Exact dimer ground states of a spin-(3/2, 3/2, ½, ½) chain with two dimers per cell

Each cell n ∈ ℤ has spins aₙ, bₙ, cₙ and dₙ of lengths 3/2, 3/2, ½ and ½ (ħ = 1), in that order. With Tₙ = aₙ + bₙ and Uₙ = cₙ + dₙ,

H = D + λV, D = Σₙ [0.5 Tₙ² + Uₙ²], V = Σₙ [cₙ·Tₙ₊₁ + bₙ·Uₙ + cₙ₊₁·Uₙ].

Singlets on these dimers have energy 0. Bracket the range −λ₋ ≤ λ ≤ λ₊ in which no state is lower.

Bounds are rounded outwards (lower ones down, upper ones up), but values after ≈ are rounded to the nearest. Percentages come from the printed bounds.

If C is a spin, or a sum of spins, outside a dimer of total spin T, and has length at most ℓ, then −r T²/2 ≤ C·T ≤ ℓ T²/2, with r = 1 for ℓ = ½ and ℓ + 1 otherwise, the triplet being the worst case. H ≥ 0 as long as each dimer's term in D pays for its terms in λV.

For λ > 0, the terms of V, grouped by dimer, obey cₙ₋₁·Tₙ ≥ −Tₙ²/2 and (bₙ + cₙ₊₁)·Uₙ ≥ −3 Uₙ²/2, so λ₊ ≥ 2/3. H is also the sum of the translates of

0.5 T₂² + 0.375 U₁² + 0.625 U₂² + λ[c₁·T₂ + b₂·U₂ + c₂·U₁],

which on c₁…d₂ first turns negative at |λ| = 0.7630 for total spin 0, 0.8007 for 1, 1.3044 for 2 and 2.3963 for 3 (and no sooner for any other), so λ₊ ≥ 0.763.

Any state with ⟨λV⟩ < 0 wins once |λ| > ⟨D⟩/|⟨V⟩|. Trial states that gained little or nothing are left out. As a product state that repeats every two cells, couple a₁ + d₁ (spin 2) with b₁ to total spin ½, pointing up, so that ⟨a₁·b₁⟩ = −27/8, ⟨b₁·d₁⟩ = −9/8, ⟨aᶻ₁⟩ = 3/4, ⟨dᶻ₁⟩ = 1/4 and ⟨bᶻ₁⟩ = −1/2; likewise a₂ + d₂ with b₂, pointing down; point c₁ up and c₂ down. Per cell this has ⟨D⟩ = 17/8 and ⟨V⟩ = −15/8, so λ₊ ≤ 17/15 ≈ 1.1333. The best state of a finite run, with singlets elsewhere, gives λ₊ ≤ 0.9813 on a₁…d₂ (total spin 0). Matrix-product states of bond dimension χ give λ₊ ≤ 2.5711/2.6470 ≤ 0.9714 (χ = 4), 2.3074/2.5232 ≤ 0.9145 (χ = 8), 2.0874/2.3132 ≤ 0.9024 (χ = 16) and 2.0132/2.2444 ≤ 0.897 (χ = 32). The shares printed above for c₁…d₂ are rounded, so its optimized bound below is higher. Sharing each term among its copies in a cluster, equally or optimally, gives these lower bounds on λ₊:

best cluster tried of each length | equal shares | optimized | short of 0.897 by | time
c₁…d₂ | 0.715 | 0.764 | 15% | 0.04 s
b₁…d₂ | 0.648 | 0.808 | 9.9% | 0.06 s
a₁…d₂ | 0.728 | 0.810 | 9.7% | 0.5 s
c₁…c₃ | 0.518 | 0.814 | 9.3% | 3 s

So 0.814 ≤ λ₊ ≤ 0.897. The lower bound comes from the row c₁…c₃, and the upper from the state with χ = 32, by separate certificates that are not printed.

For λ < 0, the terms of −V, grouped by dimer, obey −cₙ₋₁·Tₙ ≥ −(1/2) Tₙ²/2 and −(bₙ + cₙ₊₁)·Uₙ ≥ −2 Uₙ²/2, so λ₋ ≥ 1. H is also the sum of the translates of

0.5 T₂² + 0.25 U₁² + 0.75 U₂² + λ[c₁·T₂ + b₂·U₂ + c₂·U₁],

which on c₁…d₂ first turns negative at |λ| = 1.2080 for total spin 1, 1.1730 for 2, 1.3962 for 3 and 1.7847 for 4 (and no sooner for any other), so λ₋ ≥ 1.173.

As a product state that repeats every cell, couple b₁ + d₁ (spin 2) with a₁ to total spin ½, pointing up, so that ⟨a₁·b₁⟩ = −27/8, ⟨a₁·d₁⟩ = −9/8, ⟨bᶻ₁⟩ = 3/4, ⟨dᶻ₁⟩ = 1/4 and ⟨aᶻ₁⟩ = −1/2; point c₁ up. Per cell this has ⟨D⟩ = 17/8 and ⟨V⟩ = 13/8, so λ₋ ≤ 17/13 ≈ 1.3077. Matrix-product states give λ₋ ≤ 2.3976/1.9362 ≤ 1.2384 (χ = 4), 2.3139/1.9096 ≤ 1.2118 (χ = 8) and 2.3001/1.9074 ≤ 1.2059 (χ = 16). The shares printed above for c₁…d₂ are rounded, so its optimized bound below is higher. Clusters give these lower bounds on λ₋:

best cluster tried of each length | equal shares | optimized | short of 1.2059 by | time
c₁…d₂ | 0.9299 | 1.174 | 2.6% | 0.04 s
b₁…d₂ | 0.964 | 1.174 | 2.6% | 0.08 s
a₁…d₂ | 1.090 | 1.174 | 2.6% | 0.7 s
c₁…c₃ | 0.7139 | 1.179 | 2.2% | 3 s

So 1.179 ≤ λ₋ ≤ 1.2059. The lower bound comes from the row c₁…c₃, and the upper from the state with χ = 16, by separate certificates that are not printed.